A one-dimensional complex A₂B₂C with contact forces

The real line holds two bosons A of mass 3 and charge −1, two bosons B of mass 1 and charge 1 and one particle C of mass 5 and charge 1. H = Σpᵢ²/2mᵢ + Σgᵢⱼδ(xᵢ − xⱼ) over ten pairs (ħ = 1), with the charges' products g(AA) = 1, g(AB) = −1, g(AC) = −1, g(BB) = 1 and g(BC) = 1. Is A₂B₂C stable, and where is the bottom E of its spectrum?

Decimal bounds are rounded outwards (lower ones down, upper ones up). Percentages come from the printed bounds.

A pair of reduced mass μ has the cusp exp(−κ|x|), with κ = −μg: κ(AA) = −1 × 3/2 = −3/2, κ(AB) = 1 × 3/4 = 3/4, κ(AC) = 1 × 15/8 = 15/8, κ(BB) = −1 × 1/2 = −1/2 and κ(BC) = −1 × 5/6 = −5/6. So AB is bound at −½ × 3/4 × 1 = −3/8 and AC is bound at −½ × 15/8 × 1 = −15/16.

Hall–Post: the internal kinetic energy is the sum of the pairs' relative ones with weights (mᵢ + mⱼ)/13, and each weight divides that pair's energy. Dropping the AA, BB and BC repulsion leaves E ≥ −4 × (3/8)/(4/13) − 2 × (15/16)/(8/13) = −507/64 ≥ −7.9219.

Barta: E is at least the least Hψ/ψ of any positive ψ. The product ψ of the ten cusps cancels every δ, and decays in each gap at the rate a = Σκ of the pairs spanning it. With vᵢ = −∂ᵢ ln ψ/mᵢ, the 16 orderings up to reflection have
ordering | a | v | Hψ/ψ = −Σ½mv² | probability, rounded to sum to 1
AABBC | 15/8, 27/4, 47/12, 25/12 | −5/8, −13/8, 17/6, 11/6, 5/12 | −6149/576 | 0.0001
AABCB | 15/8, 27/4, 47/12, 1/6 | −5/8, −13/8, 17/6, 3/4, 1/6 | −5749/576 | 0.0007
AACBB | 15/8, 27/4, 4/3, 1/6 | −5/8, −13/8, 13/12, 7/6, 1/6 | −4709/576 | 0.0020
ABABC | 15/8, 13/24, 47/12, 25/12 | −5/8, 4/3, −9/8, 11/6, 5/12 | −3161/576 | 0.0007
ABACB | 15/8, 13/24, 47/12, 1/6 | −5/8, 4/3, −9/8, 3/4, 1/6 | −2761/576 | 0.0087
ABBAC | 15/8, 13/24, 5/24, 25/12 | −5/8, 4/3, 1/3, −5/8, 5/12 | −1469/576 | 0.0130
ABBCA | 15/8, 13/24, 5/24, 15/8 | −5/8, 4/3, 1/3, −1/3, 5/8 | −1379/576 | 0.0145
ABCAB | 15/8, 13/24, 13/24, 1/6 | −5/8, 4/3, 0, 1/8, 1/6 | −871/576 | 0.0628
ABCBA | 15/8, 13/24, 13/24, 15/8 | −5/8, 4/3, 0, −4/3, 5/8 | −1699/576 | 0.0028
ACABB | 15/8, 5/24, 4/3, 1/6 | −5/8, 1/3, −3/8, 7/6, 1/6 | −1019/576 | 0.0663
ACBAB | 15/8, 5/24, 13/24, 1/6 | −5/8, 1/3, −1/3, 1/8, 1/6 | −551/576 | 0.1632
BAABC | 1/6, 13/24, 47/12, 25/12 | −1/6, −1/8, −9/8, 11/6, 5/12 | −2333/576 | 0.0078
BAACB | 1/6, 13/24, 47/12, 1/6 | −1/6, −1/8, −9/8, 3/4, 1/6 | −1933/576 | 0.0977
BABAC | 1/6, 13/24, 5/24, 25/12 | −1/6, −1/8, 1/3, −5/8, 5/12 | −641/576 | 0.1469
BACAB | 1/6, 13/24, 13/24, 1/6 | −1/6, −1/8, 0, 1/8, 1/6 | −43/576 | 0.3531
BBAAC | 1/6, 4/3, 5/24, 25/12 | −1/6, −7/6, 3/8, −5/8, 5/12 | −1109/576 | 0.0597
The least value, in AABBC, proves E ≥ −6149/576 ≥ −10.6754. The probabilities go as 1/Πa, halved for ABCBA and BACAB with no separate mirror image, and averaging with their unrounded values gives E ≤ −1.1784.

The v need not be a gradient. Squaring ∂ᵢ + mᵢvᵢ proves E ≥ −max Σ½mv² whenever the separation speeds of two neighbours, before and after their exchange, add up to at least −2g: −2 for AA, 2 for AB, 2 for AC, −2 for BB and −2 for BC. The optimum rounds to this, with v reversed and negated in mirror images.
ordering | v | Σ½mv²
AABBC | 0, −0.74, 1.6, 0.6, 0 | 2.2814
AABCB | 0, −0.67, 1.79, 0.05, 0 | 2.28165
AACBB | 0, −1, 0.54, 0.28, 0 | 2.2682
ABABC | −0.74, 0.22, −0.12, 1.65, 0.13 | 2.2707
ABACB | −0.79, 0.07, −0.39, 0.66, 0.18 | 2.27195
ABBAC | −0.8, 0.51, −0.49, −0.26, 0.62 | 2.2725
ABBCA | −0.48, 1.21, 0.21, −0.42, 0.7 | 2.2757
ABCAB | −0.64, 0.95, −0.35, 0.6, 0.86 | 2.2817
ABCBA | −0.43, 1.31, 0, −1.31, 0.43 | 2.2708
ACABB | −0.86, −0.06, 0.4, 1.32, 0.32 | 2.2808
ACBAB | −0.92, 0.16, −0.54, 0.54, 0.85 | 2.27805
BAABC | −0.78, 0.26, −0.63, 1.59, 0.05 | 2.27125
BAACB | −0.96, 0.18, −0.82, 0.55, 0.09 | 2.2783
BABAC | −1.18, −0.49, −0.02, −0.24, 0.68 | 2.29895
BACAB | −1.04, −0.63, 0, 0.63, 1.04 | 2.2723
BBAAC | −0.22, −1.22, 0.31, −0.69, 0.51 | 2.27695
In BAACB, for instance, BA has 1.14 + 0.86 = 2 with ABACB, AA has 2 × (−1) = −2, AC has 1.37 + 0.63 = 2 with BACAB and CB has −0.46 − 1.54 = −2 with BAABC. Hence E ≥ −2.29895.

For an upper bound, let the rate in a gap depend freely on the two groups that it separates: a = 2.2 for A–AB₂C, 0.6 for B–A₂BC, 2.4 for C–A₂B₂, 5.5 for A₂–B₂C, 1.6 for AB–ABC, 1.3 for AC–AB₂, 1.7 for B₂–A₂C and 3.8 for BC–A₂B.
ordering | probability | v | Σ½mv² | contacts Σga
AABBC | 0.0028 | −11/15, −1.1, 1.7, 1.4, 0.48 | 5.623 | 2.2 − 5.5 + 3.8 + 2.4 = 2.9
AABCB | 0.0111 | −11/15, −1.1, 1.7, 0.64, 0.6 | 5.271 | 2.2 − 5.5 + 3.8 + 0.6 = 1.1
AACBB | 0.0247 | −11/15, −1.1, 0.76, 1.1, 0.6 | 4.851 | 2.2 − 5.5 + 1.7 + 0.6 = −1
ABABC | 0.0095 | −11/15, 0.6, −11/15, 1.4, 0.48 | 3.349 | −2.2 − 1.6 − 3.8 + 2.4 = −5.2
ABACB | 0.0380 | −11/15, 0.6, −11/15, 0.64, 0.6 | 2.997 | −2.2 − 1.6 − 3.8 + 0.6 = −7
ABBAC | 0.0278 | −11/15, 0.6, 0.3, −11/30, 0.48 | 1.809 | −2.2 + 1.6 − 1.3 − 2.4 = −4.3
ABBCA | 0.0303 | −11/15, 0.6, 0.3, −0.18, 11/15 | 1.919 | −2.2 + 1.6 + 1.3 − 2.2 = −1.5
ABCAB | 0.0903 | −11/15, 0.6, 0, 1/3, 0.6 | 1.333 | −2.2 + 1.6 − 1.6 − 0.6 = −2.8
ABCBA | 0.0123 | −11/15, 0.6, 0, −0.6, 11/15 | 1.973 | −2.2 + 1.6 + 1.6 − 2.2 = −1.2
ACABB | 0.1046 | −11/15, 0.18, −2/15, 1.1, 0.6 | 1.699 | −2.2 − 1.3 − 1.7 + 0.6 = −4.6
ACBAB | 0.1111 | −11/15, 0.18, −0.3, 1/3, 0.6 | 1.279 | −2.2 + 1.3 − 1.6 − 0.6 = −3.1
BAABC | 0.0348 | −0.6, −1/3, −11/15, 1.4, 0.48 | 2.709 | −0.6 + 1.6 − 3.8 + 2.4 = −0.4
BAACB | 0.1394 | −0.6, −1/3, −11/15, 0.64, 0.6 | 2.357 | −0.6 + 1.6 − 3.8 + 0.6 = −2.2
BABAC | 0.1019 | −0.6, −1/3, 0.3, −11/30, 0.48 | 1.169 | −0.6 − 1.6 − 1.3 − 2.4 = −5.9
BACAB | 0.1655 | −0.6, −1/3, 0, 1/3, 0.6 | 0.6933 | −0.6 − 1.6 − 1.6 − 0.6 = −4.4
BBAAC | 0.0959 | −0.6, −1.1, 2/15, −11/30, 0.48 | 1.589 | 0.6 − 1.7 + 1.3 − 2.4 = −2.2
The unrounded entries give E ≤ −1.7172, and sums of 3, 8 and 24 such functions, with identical particles told apart and then symmetrized, give −1.7543, −1.8126 and −1.8455 (3.3 s).

Against E ≤ −1.8455, relative gaps are 329% for Hall–Post, 478% for Barta and 23% for the unrounded v, whose bound is −2.2772 (20 ms). Dropping the AA repulsion lowers that to −2.842. Dropping the BB repulsion lowers that to −2.538. Dropping the BC repulsion lowers that to −3.107.

The same bound on the fragments gives thresholds of at least −2.0051 for B + A₂BC, at least −1.5429 for B₂ + A₂C, at least −1.5145 for AC + AB₂, at least −1.4814 for AB + ABC, at least −1.3074 for C + A₂B₂, at least −1.2313 for A + AB₂C, at least −0.8188 for BC + A₂B and 0 for A₂ + B₂C. The upper bound is not below the value for B + A₂BC, so stability is left open.